The spectral gap from a supersymmetric partner

(a) On the line let W = 2 tanh³x + 2 tanh x − 3/2 and H₋ = −d²/dx² + W² − W′. Its gap Δ is the slowest relaxation rate of the diffusion dX = −2W(X)dt + √2·dB. Bound Δ.
(b) As in (a), with W = 2 tanh³x + 4 tanh x − 3/2.

Bounds are rounded outwards (lower ones down, upper ones up). Percentages come from the rounded numbers as printed.

(a) With Q = d/dx + W, H₋ = Q†Q annihilates the normalizable exp(−∫W). QQ† has the same spectrum without that zero, so Δ is the lowest level of H = QQ† = −d²/dx² + V, with V = W² + W′. Put t = tanh x ∈ (−1, 1), so that t′ = 1 − t² and V = 4t⁶ + 2t⁴ − 6t³ + 8t² − 6t + 17/4, which tends to 121/4 on the left and 25/4 on the right.

The Bakry–Émery bound Δ ≥ inf 2W′ says nothing, as 2W′ = −12t⁴ + 8t² + 4 gets down to 0.

For real w(x), integrating ‖ψ′ + wψ‖² by parts gives H = A†A + U, with A = d/dx + w and U = V + w′ − w². As A†A ≥ 0, Δ ≥ inf U, and a number lies under U if the difference can be written with no negative term.

With w = at³, U = (4 − a²)t⁶ + (2 − 3a)t⁴ − 6t³ + (3a + 8)t² − 6t + 17/4, and inf U is largest near a = 1.68. For w = 3t³/2,
  w′ = 9t²/2 − 9t⁴/2 and w² = 9t⁶/4
  U = 7t⁶/4 − 5t⁴/2 − 6t³ + 25t²/2 − 6t + 17/4
  U − 27/8 = 7t⁶/4 − 5t⁴/2 − 6t³ + 25t²/2 − 6t + 7/8 = (t − 1/3)²[(1 − t)[(1 − t)[(7/4)(t + 4/3)² + 23/9] + 20/27] + 443/324] + (t/162 + 65/5832) ≥ 0
so Δ ≥ 27/8 = 3.375.

With w = bt + a, U = 4t⁶ + 2t⁴ − 6t³ + (−b² − b + 8)t² − (2ab + 6)t − a² + b + 17/4, and inf U is largest near a = −1.53 and b = 2.41. For w = 19t/8 − 3/2,
  w′ = 19/8 − 19t²/8 and w² = 361t²/64 − 57t/8 + 9/4
  U = 4t⁶ + 2t⁴ − 6t³ − t²/64 + 9t/8 + 35/8
  U − 4 = 4t⁶ + 2t⁴ − 6t³ − t²/64 + 9t/8 + 3/8 = (t − 3/4)²[4t²(t + 3/4)² + (13/2)(t + 15/52)² + 3/26] + t²/32 + 3/512 ≥ 0
so Δ ≥ 4.

No orthogonality is needed for an upper bound on the partner. Take ψ = φ = e^(3x/2) (sech x)^(5/2), so that ψ′/φ = 3/2 − 5t/2. Averaging over the normalized φ², (n + 5)⟨tⁿ⁺¹⟩ = n⟨tⁿ⁻¹⟩ + 3⟨tⁿ⟩, so ⟨t⟩ = 3/5, ⟨t²⟩ = 7/15, ⟨t³⟩ = 13/35, ⟨t⁴⟩ = 11/35 and ⟨t⁶⟩ = 5/21. Then
  kinetic = ⟨25t²/4 − 15t/2 + 9/4⟩ = 35/12 − 9/2 + 9/4 = 2/3
  potential = ⟨4t⁶ + 2t⁴ − 6t³ + 8t² − 6t + 17/4⟩ = 20/21 + 22/35 − 78/35 + 56/15 − 18/5 + 17/4 = 523/140
and Δ ≤ 2/3 + 523/140 = 1849/420 < 4.403.

So 4.000 ≤ Δ ≤ 4.403, a gap of 9.2% of Δ itself. Numerically (uncertified) Δ ≈ 4.3847. On the same scale the lower bounds 3.375 and 4.000 miss it by 23% and 8.8%, and the upper by 0.42%.

(b) Put t = tanh x ∈ (−1, 1), so that t′ = 1 − t² and V = 4t⁶ + 10t⁴ − 6t³ + 18t² − 12t + 25/4, which tends to 225/4 on the left and 81/4 on the right.

The Bakry–Émery bound Δ ≥ inf 2W′ says nothing, as 2W′ = −12t⁴ + 4t² + 8 gets down to 0.

With w = at², U = 4t⁶ + (10 − a²)t⁴ − (2a + 6)t³ + 18t² + (2a − 12)t + 25/4, and inf U is largest near a = 3.78. For w = 3t²,
  w′ = 6t − 6t³ and w² = 9t⁴
  U = 4t⁶ + t⁴ − 12t³ + 18t² − 6t + 25/4
  U − 2861/512 = 4t⁶ + t⁴ − 12t³ + 18t² − 6t + 339/512 = (t − 1/4)²[4t²(t + 1/4)² + (1 − t)(39/4 − 3t/2) + 27/32] + 107t²/64 ≥ 0
so Δ ≥ 2861/512 > 5.587.

With w = bt + a, U = 4t⁶ + 10t⁴ − 6t³ + (−b² − b + 18)t² − (2ab + 12)t − a² + b + 25/4, and inf U is largest near a = −1.59 and b = 4.07. For w = 4t − 8/5,
  w′ = 4 − 4t² and w² = 16t² − 64t/5 + 64/25
  U = 4t⁶ + 10t⁴ − 6t³ − 2t² + 4t/5 + 769/100
  U − 187/25 = 4t⁶ + 10t⁴ − 6t³ − 2t² + 4t/5 + 21/100 = (t + 1/4)²(t − 1/2)²[4(t + 1/4)² + 23/2] + (1/64)(t + 11/10)² + 3/400 ≥ 0
so Δ ≥ 187/25 = 7.48.

Take ψ = φ = e^(3x/2) (sech x)^(17/4), so that ψ′/φ = 3/2 − 17t/4. Averaging over the normalized φ², (n + 17/2)⟨tⁿ⁺¹⟩ = n⟨tⁿ⁻¹⟩ + 3⟨tⁿ⟩, so ⟨t⟩ = 6/17, ⟨t²⟩ = 70/323, ⟨t³⟩ = 292/2261, ⟨t⁴⟩ = 12/133 and ⟨t⁶⟩ = 536/11305. Then
  kinetic = ⟨289t²/16 − 51t/4 + 9/4⟩ = 595/152 − 9/2 + 9/4 = 253/152
  potential = ⟨4t⁶ + 10t⁴ − 6t³ + 18t² − 12t + 25/4⟩ = 2144/11305 + 120/133 − 1752/2261 + 1260/323 − 72/17 + 25/4 = 40263/6460
and Δ ≤ 253/152 + 40263/6460 < 7.898.

So 7.480 ≤ Δ ≤ 7.898, a gap of 5.3% of Δ itself. Numerically (uncertified) Δ ≈ 7.8825. On the same scale the lower bounds 5.587 and 7.480 miss it by 29% and 5.1%, and the upper by 0.20%.